Choosing moments to bound the energy of a C₁₂H₁₂ non-Kekulé diradical with one square in the Pariser–Parr–Pople model

The molecule is C₁₂H₁₂, with the SMILES [CH2]C(C=CC1=CC([CH2])=C1)=CC=C. Its 12 carbons, numbered in that order, have one π orbital each, and the 12 bonds are 1–2–…–8, 10–11–12, 2–10, 5–9 and 7–9. The Hamiltonian is H = −t Σ hᵢⱼ + U Σ nᵢ↑nᵢ↓ + Σ Vᵢⱼ(nᵢ − 1)(nⱼ − 1), where hᵢⱼ = Σσ (c†ᵢσ cⱼσ + h.c.) hops along a bond. Here t = 2.4 eV and U = 11.13 eV. The geometry is idealized as flat, with bonds of 1.4 Å, regular rings, radial bonds from the rings and 120° angles in the chains; 10–2–3–4, 3–2–10–11, 2–3–4–5, 3–4–5–9 and 2–10–11–12 are trans. The last sum has each pair of atoms once. At r Å apart, Vᵢⱼ is the Mataga–Nishimoto form U/(1 + Ur/14.4) rounded to 0.01 eV, which at the shortest distances gives 5.35 eV at 1.40 Å, 4.40 eV at 1.98 Å and 3.87 eV at 2.425 Å.

E₀ is the lowest energy of this finite lattice model with 12 π electrons. Which of 10 families of constraints raise a lower bound on it most cheaply?

Bounds are rounded outwards (lower ones down, upper ones up), and in the table of candidates, shares between 1.5% and 2% are rounded down. Unless stated otherwise, gaps and percentages come from the printed numbers.

The Hückel levels are ±5.482, ±4.681, ±3.231, ±2.400, ±0.980 and 0 (twice) eV, so 12 free electrons leave an open shell, with two in the two orbitals at 0 eV, at a total of −33.55 eV. With the interaction, the best determinant found, which breaks spin symmetry with |n↑ − n↓| up to 0.76, gives E₀ ≤ −18.411 eV, and a Lanczos vector of spin 0 over 853,776 determinants gives E₀ ≤ −20.319 eV. Their difference, 1.908 eV, serves as the correlation energy.

A ground state makes the matrix ⟨A†B⟩ positive semidefinite for A, B in any list of operators, and has ⟨A†(Σnᵢ − 12)⟩ = 0, so the least ⟨H⟩ under these conditions is a lower bound. The first list has 1, cᵢσ, nᵢ, nᵢ↑nᵢ↓, cᵢ↑cᵢ↓, the spins Sᵢ and their adjoints. Averaging over spin rotations and particle–hole conjugation leaves 312 unknown moments, and the bound is −33.548 eV, which up to rounding is no better than dropping the interaction. No state has the optimal moments found. They make atom 7 empty, single and double with probabilities p₀ = 0.000, p₁ = 1.000 and p₂ = 0.000, for which Cauchy–Schwarz limits √(⟨h₆₇⟩² + ⟨h₇₈⟩² + ⟨h₇₉⟩²) to √(8p₁)(√p₀ + √p₂) = 0.00, yet they have √(0.780² + 1.646² + 0.780²) = 1.98.

At atom 2 the equations of motion are
  [c₂↑, H] = −2.4c₁↑ − 2.4c₃↑ − 2.4c₁₀↑ + 11.13n₂↓c₂↑ + φc₂↑,
  [n₂↓c₂↑, H] = 11.13n₂↓c₂↑ + φn₂↓c₂↑ − 2.4(n₂↓c₁↑ − S⁻₂c₁↓ + c†₁↓c₂↑c₂↓) − 2.4(n₂↓c₃↑ − S⁻₂c₃↓ + c†₃↓c₂↑c₂↓) − 2.4(n₂↓c₁₀↑ − S⁻₂c₁₀↓ + c†₁₀↓c₂↑c₂↓),
where φ = 5.35(n₁ − 1) + 5.35(n₃ − 1) + 5.35(n₁₀ − 1) + 3.87(n₄ − 1) + … is the potential of the other atoms.
They suggest some of these 10 candidates, each taken together with adjoints, spin-rotated images and i ↔ j:
- Hubbard operators: nᵢ↓cᵢ↑ on the 12 atoms
- bond hops: c†ᵢσ cⱼσ′ on the 12 bonds
- bond pairs: cᵢσ cⱼσ′ on the 12 bonds
- spin-dressed electrons: Sᶻᵢcⱼ↑ + S⁻ᵢcⱼ↓ on the 12 bonds
- charge-dressed electrons: nᵢcⱼ↑ on the 12 bonds
- spin-3/2 operators: S⁺ᵢcⱼ↓ on the 12 bonds
- exchange operators: Sᵢ·Sⱼ on the 12 bonds
- distant charge dressings: nᵢcₖ↑ on the 13 pairs i, k two bonds apart
- two-site density matrices: ρ ⪰ 0 on the 12 bonds
- three-site density matrices: ρ ⪰ 0 on the 15 connected triples

Each round tries every candidate left. The table gives the share of the remaining gap that it closes, and in brackets the moments that it adds. Of those that close at least 2% and a third of the round's largest share, the best per added moment is kept. A row ends when its family is kept. We stop after six rounds. Figures for sets whose bounds aren't printed use unrounded values.

candidate | round 1 | round 2 | round 3 | round 4 | round 5 | round 6
Hubbard operators | 71% (96) | 61% (84)
bond hops | 77% (367) | 67% (367) | 37% (367) | 48% (352)
bond pairs | 41% (132) | 18% (132) | 0% (132) | 0.5% (117) | 12% (98) | 1.7% (98)
spin-dressed electrons | 0% (249) | 38% (237) | 41% (357)
charge-dressed electrons | 51% (249) | 30% (237) | 32% (357) | 33% (561) | 23% (546) | 17% (486)
spin-3/2 operators | 0% (159) | 8% (147) | 0% (147) | 7% (102) | 4% (102) | 0% (102)
exchange operators | 0% (186) | 0% (186) | 0% (186) | 0% (186) | 1% (288) | 0% (243)
distant charge dressings | 0% (279) | 3% (279) | 22% (409) | 17% (669) | 17% (669) | 18% (609)
two-site density matrices | 30% (12)
three-site density matrices | 63% (548) | 46% (536) | 33% (510) | 33% (435) | 38% (375)

round | added | moments | largest block | seconds for the kept set | E₀ ≥ | gap/correlation energy
1 | two-site density matrices | 324 | 13 | 0.5 | −29.525 | 482%
2 | Hubbard operators | 408 | 24 | 0.6 | −23.868 | 186%
3 | spin-dressed electrons | 765 | 48 | 0.9 | −22.427 | 110%
4 | bond hops | 1117 | 48 | 2.1 | −21.422 | 58%
5 | three-site density matrices | 1492 | 48 | 7.0 | −21.005 | 36%
6 | charge-dressed electrons | 1978 | 72 | 13 | −20.890 | 30%

The spin-dressed electrons work together with the two-site density matrices: they raise the bound by under 0.001 eV in round 1, but by 3.512 eV in round 2. Once the Hubbard operators are in, the gain from bond hops falls from 6.146 eV to 1.315 eV. Leaving one family out of the final set multiplies its gap by 1.00 (two-site density matrices), 1.54 (Hubbard operators), 2.2 (spin-dressed electrons), 1.79 (bond hops), 1.48 (three-site density matrices) and 1.20 (charge-dressed electrons).

Here are some uncertified moments of the optima found, beside the trial state's. Some spin correlations are left out.

moment | round 1 | round 2 | round 6 | trial state
⟨n₁↑n₁↓⟩ | 0.047 | 0.079 | 0.091 | 0.098
⟨n₂↑n₂↓⟩ | 0.051 | 0.164 | 0.164 | 0.169
⟨n₃↑n₃↓⟩ | 0.059 | 0.134 | 0.139 | 0.143
⟨n₄↑n₄↓⟩ | 0.059 | 0.145 | 0.144 | 0.147
⟨n₅↑n₅↓⟩ | 0.050 | 0.146 | 0.158 | 0.162
⟨h₁₂⟩ | 1.160 | 1.256 | 1.189 | 1.260
⟨h₂₃⟩ | 1.140 | 0.901 | 0.853 | 0.771
⟨h₂,₁₀⟩ | 1.094 | 0.983 | 0.977 | 0.939
⟨h₃₄⟩ | 1.292 | 1.365 | 1.355 | 1.414
⟨h₄₅⟩ | 1.187 | 1.001 | 0.928 | 0.833
⟨S₁·S₂⟩ | – | – | −0.306 | −0.334
⟨S₂·S₃⟩ | – | – | −0.165 | −0.125
⟨S₂·S₁₀⟩ | – | – | −0.217 | −0.193
⟨S₃·S₄⟩ | – | – | −0.380 | −0.393

The mean occupations per one-electron orbital, each rounded on its own, are:

level | round 1 | round 2 | round 6 | trial state
−5.482 | 1.994 | 1.977 | 1.942 | 1.935
−4.681 | 1.989 | 1.965 | 1.926 | 1.923
−3.231 | 1.991 | 1.931 | 1.889 | 1.878
−2.400 | 1.953 | 1.875 | 1.841 | 1.823
−0.980 | 1.954 | 1.604 | 1.672 | 1.657
0.000 | 1.000 | 1.000 | 1.000 | 1.000
0.980 | 0.046 | 0.396 | 0.328 | 0.343
2.400 | 0.047 | 0.125 | 0.159 | 0.177
3.231 | 0.009 | 0.069 | 0.111 | 0.122
4.681 | 0.011 | 0.035 | 0.074 | 0.077
5.482 | 0.006 | 0.023 | 0.058 | 0.065

With the multipliers checked in interval arithmetic, the families kept give −20.890 ≤ E₀ ≤ −20.319 eV. For the plain Hubbard model on the same graph, in units of t, here is the bracket with the first list and Hubbard operators, and the share of it that one more family closes.

model | Hubbard, U = 1t | Hubbard, U = 2t | Hubbard, U = 4t
E₀ ≤ | −11.431 | −9.363 | −6.494
E₀ ≥ | −11.786 | −10.103 | −7.714
bond hops | 1% | 4% | 6%
bond pairs | 0% | 0% | 0%
spin-dressed electrons | 62% | 61% | 58%
charge-dressed electrons | 12% | 14% | 17%
spin-3/2 operators | 0% | 0% | 0%
exchange operators | 0% | 0% | 0%
distant charge dressings | 20% | 12% | 6%
two-site density matrices | 0% | 0% | 0%
three-site density matrices | 35% | 32% | 34%